The cost of spin 15/2 in Bk⁷⁶⁺

In atomic units and in the continuum, 21 electrons around a fixed charge 97 have H = Σ (pᵢ²/2 − 97/rᵢ) + Σ 1/rᵢⱼ, with 210 pairs. E is the lowest energy, and E′ the lowest with 18 spins up and 3 down (total spin at least 15/2). Bound Δ = E′ − E.

Final and intermediate bounds are rounded outwards (lower ones down, upper ones up), with their coefficients rounded in the safe direction. Percentages come from the printed numbers.

1. Bare shells. Each spin has n² places at −9409/(2n²). Freely filled, the shells hold 2, 8, 11. At spin 15/2 they hold 1, 4, 9, 4 up and 1, 2 down. Without repulsion,
E ≥ −(9409/2)·(2 + 8/4 + 11/9) = −442223/18 ≥ −24568,
E′ ≥ −(9409/2)·(2 + 6/4 + 9/9 + 4/16) = −178771/8 ≥ −22347.

2. Screened shells. Let v = δ/(e^(δr) − 1). Lowering the centrifugal 1/r² to v² + δv makes −97v solvable (Eckart), with levels −(97/n − nδ/2)²/2 for all ℓ < n. Once n²δ ≥ 194 a level counts as 0, which is higher. The two fillings give at least
S = −(97 − δ/2)² − 4(97/2 − δ)² − (11/2)(97/3 − 3δ/2)² = −442223/18 + 2037δ/2 − 133δ²/8;
S′ = −(97 − δ/2)² − 3(97/2 − δ)² − (9/2)(97/3 − 3δ/2)² = −84681/4 + 1649δ/2 − 107δ²/8, if δ ≥ 97/8, which unbinds n = 4 and leaves 4 of the 21 at zero energy.
A cloud with potential Q(1/r − v) turns p²/2 − 97/r into Q/97 of the screened operator plus 1 − Q/97 of the bare one, and each is filled separately.

3. Onsager's inequality. The kernel (1 − e^(−μr))/r < 1/r is positive definite, and completing its square about a potential u(r)/r with u(0) = 0 gives Σ 1/rᵢⱼ ≥ Σ u(rᵢ)/rᵢ − ½∫(u′² + u″²/μ²)dr − 21μ/2. For u = Q(1 − rv) the integral term is Q²(δ + δ³/(5μ²))(15 − π²)/36, and (15 − π²)/36 < 1/7. Here and below, the rows show each energy's best Q from a scan of integers, and one other.
Q = 21, μ = 1.3δ: E ≥ (21/97)S − (76/97)·24568 − (441/7 + 441/(35·1.3²) + 21·1.3/2)δ ≥ −24568 + 136.3δ − 3.600δ², at least −23278 for δ = 19.
Q = 24, μ = 1.5δ: E ≥ (24/97)S − (73/97)·24568 − (576/7 + 576/(35·1.5²) + 21·1.5/2)δ ≥ −24568 + 146.6δ − 4.114δ², at least −23263 for δ = 18.
Q = 21, μ = 1.3δ: E′ ≥ (21/97)S′ − (76/97)·22347 − (441/7 + 441/(35·1.3²) + 21·1.3/2)δ ≥ −22093 + 94.39δ − 2.896δ², at least −21325 for δ = 16.
Q = 23, μ = 1.4δ: E′ ≥ (23/97)S′ − (74/97)·22347 − (529/7 + 529/(35·1.4²) + 21·1.4/2)δ ≥ −22068 + 97.51δ − 3.172δ², at least −21320 for δ = 15.

4. Trial states. For this bound, take the fillings 1s² 2p⁶ 2s² 3d¹⁰ 3s¹ and 1s² 2p⁵ 2s¹ 3d⁵ 3s¹ 3p³ 4f⁴, which needn't be the atom's own. Average over determinants and drop exchange. By Newton's theorem each pair repels by at most ⟨1/r⟩ of its later member, so each subshell sees a point charge Z* and can be hydrogenic. Within a nodeless one there is a further factor 1 − C(4n, 2n)/16ⁿ, at most 5/8 for 1s, 0.73 for 2p, 0.78 for 3d and 0.81 for 4f. Some combination of hydrogenic 2p and 3p is orthogonal to the 2p already chosen, and serves as 3p with energy at most −Z*²/18; likewise for 2s and 3s.
1s²: Z* = 97 − 5/16 = 96.6875, energy −2·96.6875²/2 ≤ −9348
2p⁶: Z* = 97 − 2 − 2.5·0.73 = 93.175, energy −6·93.175²/8 ≤ −6511
2s²: Z* = 97 − 8 − 0.5 = 88.5, energy −2·88.5²/8 ≤ −1958
3d¹⁰: Z* = 97 − 10 − 4.5·0.78 = 83.49, energy −10·83.49²/18 ≤ −3872
3s¹: Z* = 97 − 20 = 77, energy −77²/18 ≤ −329
The sum gives E ≤ −22018.
1s²: Z* = 97 − 5/16 = 96.6875, energy −2·96.6875²/2 ≤ −9348
2p⁵ (3↑, 2↓): Z* = 97 − 2 − 2·0.73 = 93.54, energy −5·93.54²/8 ≤ −5468
2s¹ (1↑, 0↓): Z* = 97 − 7 = 90, energy −90²/8 ≤ −1012
3d⁵ (5↑, 0↓): Z* = 97 − 8 − 2·0.78 = 87.44, energy −5·87.44²/18 ≤ −2123
3s¹ (1↑, 0↓): Z* = 97 − 13 = 84, energy −84²/18 = −392
3p³ (3↑, 0↓): Z* = 97 − 14 − 1 = 82, energy −3·82²/18 ≤ −1120
4f⁴ (4↑, 0↓): Z* = 97 − 17 − 1.5·0.81 = 78.785, energy −4·78.785²/32 ≤ −775
The sum gives E′ ≤ −20238.

Result: Δ ≥ 22018 − 21320 = 698 and Δ ≤ 23263 − 20238 = 3025. So the ground state of Bk⁷⁶⁺ has spin at most 13/2. The bare shells alone give Δ ≥ −329, so the proof needs the screening. The interval from 698 to 3025 is 105% as wide as the bare value of Δ, which step 1 puts at 24568 − 22347 = 2221. A numerical mean field gives −22416 and −20582, so Δ ≈ 1834 (uncertified).

Second case. E is the lowest energy, and E′ the lowest with 16 spins up and 5 down (total spin at least 11/2).

1. Bare shells. Each spin has n² places at −9409/(2n²). Freely filled, the shells hold 2, 8, 11. At spin 11/2 they hold 1, 4, 9, 2 up and 1, 4 down. Without repulsion,
E ≥ −(9409/2)·(2 + 8/4 + 11/9) = −442223/18 ≥ −24568,
E′ ≥ −(9409/2)·(2 + 8/4 + 9/9 + 2/16) = −385769/16 ≥ −24111.

2. Screened shells. The two fillings give at least
S = −(97 − δ/2)² − 4(97/2 − δ)² − (11/2)(97/3 − 3δ/2)² = −442223/18 + 2037δ/2 − 133δ²/8;
S′ = −(97 − δ/2)² − 4(97/2 − δ)² − (9/2)(97/3 − 3δ/2)² = −47045/2 + 1843δ/2 − 115δ²/8, if δ ≥ 97/8, which unbinds n = 4 and leaves 2 of the 21 at zero energy.

3. Onsager's inequality. The kernel (1 − e^(−μr))/r < 1/r is positive definite, and completing its square about a potential u(r)/r with u(0) = 0 gives Σ 1/rᵢⱼ ≥ Σ u(rᵢ)/rᵢ − ½∫(u′² + u″²/μ²)dr − 21μ/2.
Q = 21, μ = 1.3δ: E ≥ (21/97)S − (76/97)·24568 − (441/7 + 441/(35·1.3²) + 21·1.3/2)δ ≥ −24568 + 136.3δ − 3.600δ², at least −23278 for δ = 19.
Q = 24, μ = 1.5δ: E ≥ (24/97)S − (73/97)·24568 − (576/7 + 576/(35·1.5²) + 21·1.5/2)δ ≥ −24568 + 146.6δ − 4.114δ², at least −23263 for δ = 18.
Q = 21, μ = 1.3δ: E′ ≥ (21/97)S′ − (76/97)·24111 − (441/7 + 441/(35·1.3²) + 21·1.3/2)δ ≥ −23984 + 115.3δ − 3.113δ², at least −22918 for δ = 19.
Q = 23, μ = 1.4δ: E′ ≥ (23/97)S′ − (74/97)·24111 − (529/7 + 529/(35·1.4²) + 21·1.4/2)δ ≥ −23972 + 120.5δ − 3.409δ², at least −22908 for δ = 18.

4. Trial states.
1s²: Z* = 97 − 5/16 = 96.6875, energy −2·96.6875²/2 ≤ −9348
2p⁶: Z* = 97 − 2 − 2.5·0.73 = 93.175, energy −6·93.175²/8 ≤ −6511
2s²: Z* = 97 − 8 − 0.5 = 88.5, energy −2·88.5²/8 ≤ −1958
3d¹⁰: Z* = 97 − 10 − 4.5·0.78 = 83.49, energy −10·83.49²/18 ≤ −3872
3s¹: Z* = 97 − 20 = 77, energy −77²/18 ≤ −329
The sum gives E ≤ −22018.
1s²: Z* = 97 − 5/16 = 96.6875, energy −2·96.6875²/2 ≤ −9348
2p⁶: Z* = 97 − 2 − 2.5·0.73 = 93.175, energy −6·93.175²/8 ≤ −6511
2s²: Z* = 97 − 8 − 0.5 = 88.5, energy −2·88.5²/8 ≤ −1958
3d⁵ (5↑, 0↓): Z* = 97 − 10 − 2·0.78 = 85.44, energy −5·85.44²/18 ≤ −2027
3s¹ (1↑, 0↓): Z* = 97 − 15 = 82, energy −82²/18 ≤ −373
3p³ (3↑, 0↓): Z* = 97 − 16 − 1 = 80, energy −3·80²/18 ≤ −1066
4f² (2↑, 0↓): Z* = 97 − 19 − 0.5·0.81 = 77.595, energy −2·77.595²/32 ≤ −376
The sum gives E′ ≤ −21659.

Result: Δ ≥ 22018 − 22908 = −890 and Δ ≤ 23263 − 21659 = 1604. The first says less than the trivial Δ ≥ 0, so these bounds don't exclude spin 11/2 from the ground state. The interval from 0 to 1604 is 351% as wide as the bare value of Δ, which step 1 puts at 24568 − 24111 = 457. A numerical mean field gives −22416 and −22048, so Δ ≈ 368 (uncertified).